Free energy of the Ising antiferromagnet in a field on the stacked Shastry–Sutherland lattice

The infinite stacked Shastry–Sutherland lattice has sites A, B, C and D in each cell (x,y,z). The bonds are A–A(0,0,1), A–B, A–B(1,0,0), A–C, A–C(0,−1,0), A–D(1,−1,0), B–B(0,0,1), B–C, B–D, B–D(0,−1,0), C–C(0,0,1), C–D, C–D(1,0,0), D–D(0,0,1) and their translates, where a bare letter means cell 0. Each site has a spin + or −, and δᵢⱼ is 1 for equal spins and 0 otherwise, while uᵢ is 1 for + and 0 for −. The Boltzmann weight has a factor (5/6)^δᵢⱼ for each bond and (3/2)^uᵢ for each site. Up to a shift of the energy's zero, that is H = −ΣJσᵢσⱼ − hΣσᵢ with βJ = −0.091 and βh = 0.203. Z sums these weights on a box of N sites with free boundaries. Bound p = lim (ln Z)/N, which is −βf per site.

Bounds are rounded outwards (lower ones down, upper ones up), and the gaps between them come from the printed numbers.

Give the states +, − independent probabilities (9/16, 7/16) on every site. By Gibbs–Bogoliubov, p is at least any state's entropy plus its mean log weight, here 0.6853 + 1.7773 ln(5/6) + (9/16) ln(3/2), so p ≥ 0.5893.

Order the sites by z, then y, then x, then letter, and write the weight as a product of one factor W per site, which depends on that site and on a few earlier ones, its shield. Summing over the last site turns its W into a number R(shield), and so on backwards, so each site multiplies Z by between min R and max R. Moving a positive factor from some sites in one W to their translates in another leaves p unchanged, and can make R more even. Each site is numbered 0, and its shield 1, 2, … is the first k of its list, but always includes those before the semicolon, with which it interacts.
A: D(1,−1,0), C(0,−1,0), A(0,0,−1); D(0,−1,0), C(0,0,−1), A(−1,0,0), B(0,0,−1), B(1,0,−1), C(−1,0,0), D(1,0,−1)
B: A, A(−1,0,0), D(0,−1,0), B(0,0,−1); C(−1,0,0), C(0,0,−1), D(0,0,−1), A(0,1,−1), B(0,1,−1), D(1,0,−1)
C: B, A, C(0,0,−1); C(−1,0,0), A(0,1,−1), D(1,0,−1), D(0,0,−1), B(0,1,−1), B(1,1,−1), D(1,−1,0)
D: C, B, C(−1,0,0), D(0,0,−1); B(0,1,−1), A(−1,1,−1), D(−1,0,0), D(0,1,−1), C(−1,1,−1), C(0,1,−1)

With nothing moved, only the sites that interact with site 0 matter.
A: W = (5/6)^(δ₀₁ + δ₀₂ + δ₀₃) · (3/2)^u₀, so R(+++) = 125/144 + 1 = 269/144, R(++−) = R(+−+) = R(−++) = 25/24 + 5/6 = 15/8, R(+−−) = R(−+−) = R(−−+) = 5/4 + 25/36 = 35/18, R(−−−) = 3/2 + 125/216 = 449/216.
B: W = (5/6)^(δ₀₁ + δ₀₂ + δ₀₃ + δ₀₄) · (3/2)^u₀, so R(++++) = 0.723 + 1 = 1.723, R(+++−) = R(++−+) = R(+−++) = R(−+++) = 0.868 + 0.833 = 1.701, R(+−−−) = R(−+−−) = R(−−+−) = R(−−−+) = 1.250 + 0.579 = 1.829, R(−−−−) = 1.500 + 0.482 = 1.982, and otherwise R = 1.736.
C: W = (5/6)^(δ₀₁ + δ₀₂ + δ₀₃) · (3/2)^u₀, so R(+++) = 125/144 + 1 = 269/144, R(++−) = R(+−+) = R(−++) = 25/24 + 5/6 = 15/8, R(+−−) = R(−+−) = R(−−+) = 5/4 + 25/36 = 35/18, R(−−−) = 3/2 + 125/216 = 449/216.
D: W = (5/6)^(δ₀₁ + δ₀₂ + δ₀₃ + δ₀₄) · (3/2)^u₀, so R(++++) = 0.723 + 1 = 1.723, R(+++−) = R(++−+) = R(+−++) = R(−+++) = 0.868 + 0.833 = 1.701, R(+−−−) = R(−+−−) = R(−−+−) = R(−−−+) = 1.250 + 0.579 = 1.829, R(−−−−) = 1.500 + 0.482 = 1.982, and otherwise R = 1.736.
Hence, rounding outwards, 269/144 × 1.701 × 269/144 × 1.701 ≤ e^(4p) ≤ 449/216 × 1.983 × 449/216 × 1.983, and 0.578 ≤ p ≤ 0.709.

At k = 3, move factors from 2 of B to 0 of A; 2 of C to 0 of A; 1 of C to 0 of B; 2 of D to 0 of B; 3 of D to 0 of C and 4 of D to 0 of D.
A: W = (5/6)^(δ₀₁ + δ₀₂ + δ₀₃) · (3/2)^u₀ · (12/13)^u₀ · (26/27)^u₀, so R(+++) = 125/162 + 1 = 287/162, R(++−) = R(+−+) = R(−++) = 25/27 + 5/6 = 95/54, R(+−−) = R(−+−) = R(−−+) = 10/9 + 25/36 = 65/36, R(−−−) = 4/3 + 125/216 = 413/216.
B: W = (5/6)^(δ₀₁ + δ₀₂ + δ₀₃ + δ₀₄) · (3/2)^u₀ · (13/12)^u₂ · (14/15)^u₀ · (21/22)^u₀, so R(++++) = 1.782, R(+++−) = R(++−+) = R(−+++) = 1.741, R(++−−) = R(−++−) = R(−+−+) = 1.758, R(+−++) = 0.7734 + 0.8333 ≈ 1.607, R(+−+−) = R(+−−+) = R(−−++) = 1.622, R(+−−−) = R(−−+−) = R(−−−+) = 1.692, R(−+−−) = 1.206 + 0.627 = 1.833, R(−−−−) = 1.819.
C: W = (5/6)^(δ₀₁ + δ₀₂ + δ₀₃) · (3/2)^u₀ · (27/26)^u₂ · (15/14)^u₁ · (21/22)^u₀, so R(+++) = 0.922 + 1.113 = 2.035, R(++−) = 2.034, R(+−+) = 1.958, R(+−−) = 2.022, R(−++) = 1.898, R(−+−) = 1.960, R(−−+) = 1.1932 + 0.6944 ≈ 1.888, R(−−−) = 2.011.
D: W = (5/6)^(δ₀₁ + δ₀₂ + δ₀₃ + δ₀₄) · (3/2)^u₀ · (22/21)^(−u₀ + u₂ + u₃ + u₄), so R(++++) = 0.794 + 1.150 = 1.944, R(+++−) = R(++−+) = R(+−++) = 1.824, R(++−−) = R(+−+−) = R(+−−+) = 1.0417 + 0.7275 ≈ 1.769, R(+−−−) = 1.772, R(−+++) = 1.911, R(−++−) = R(−+−+) = R(−−++) = 1.853, R(−+−−) = R(−−+−) = R(−−−+) = 1.856, R(−−−−) = 1.914.
Hence, rounding outwards, 95/54 × 1.606 × 1.887 × 1.769 ≤ e^(4p) ≤ 413/216 × 1.834 × 2.035 × 1.944, and 0.561 ≤ p ≤ 0.658.

Next, arbitrary moved factors are optimized for each side separately, the lower one by a local search. The upper bound is then the Markov entropy decomposition, which replaces the entropy per site by that of a site given its shield. Gaps are relative to Δ = p − 0.5768, the gain over uniformly random states, which is 0.0261 at the midpoint of the best bounds.
k | shield states | p ≥ | p ≤ | gap/Δ | time
3 | 48 | 0.592 | 0.617 | 96% | 0.2 s
4 | 64 | 0.592 | 0.617 | 96% | 0.2 s
5 | 128 | 0.594 | 0.614 | 77% | 0.3 s
6 | 256 | 0.597 | 0.609 | 46% | 0.4 s
7 | 512 | 0.5998 | 0.6062 | 25% | 0.6 s
8 | 1,024 | 0.6011 | 0.6047 | 14% | 1 s
9 | 2,048 | 0.6014 | 0.6043 | 11% | 3 s
10 | 4,096 | 0.6015 | 0.6042 | 10% | 8 s

The Bethe approximation, 0.6034, is not excluded by the bounds. At k = 7, the upper bound is 0.709 with nothing moved, 0.6387 with one-site factors, 0.6064 with pairs and 0.6062 with triples, as with all factors.

The local distribution that attains the k = 10 upper bound has, uncertified, ⟨δᵢⱼ⟩ = 0.460 and ⟨uᵢ⟩ = 0.560, against 0.508 and 0.563 in the product state. With the weight (3/2)^(uᵢ) changed to w^(uᵢ), w = 5/4 gives p ≤ 0.5046 and w = 9/5 gives p ≤ 0.7086. As p is convex in ln w, with slope ⟨uᵢ⟩, chords to p ≥ 0.6015 prove 0.531 ≤ ⟨uᵢ⟩ ≤ 0.588, averaged over sites.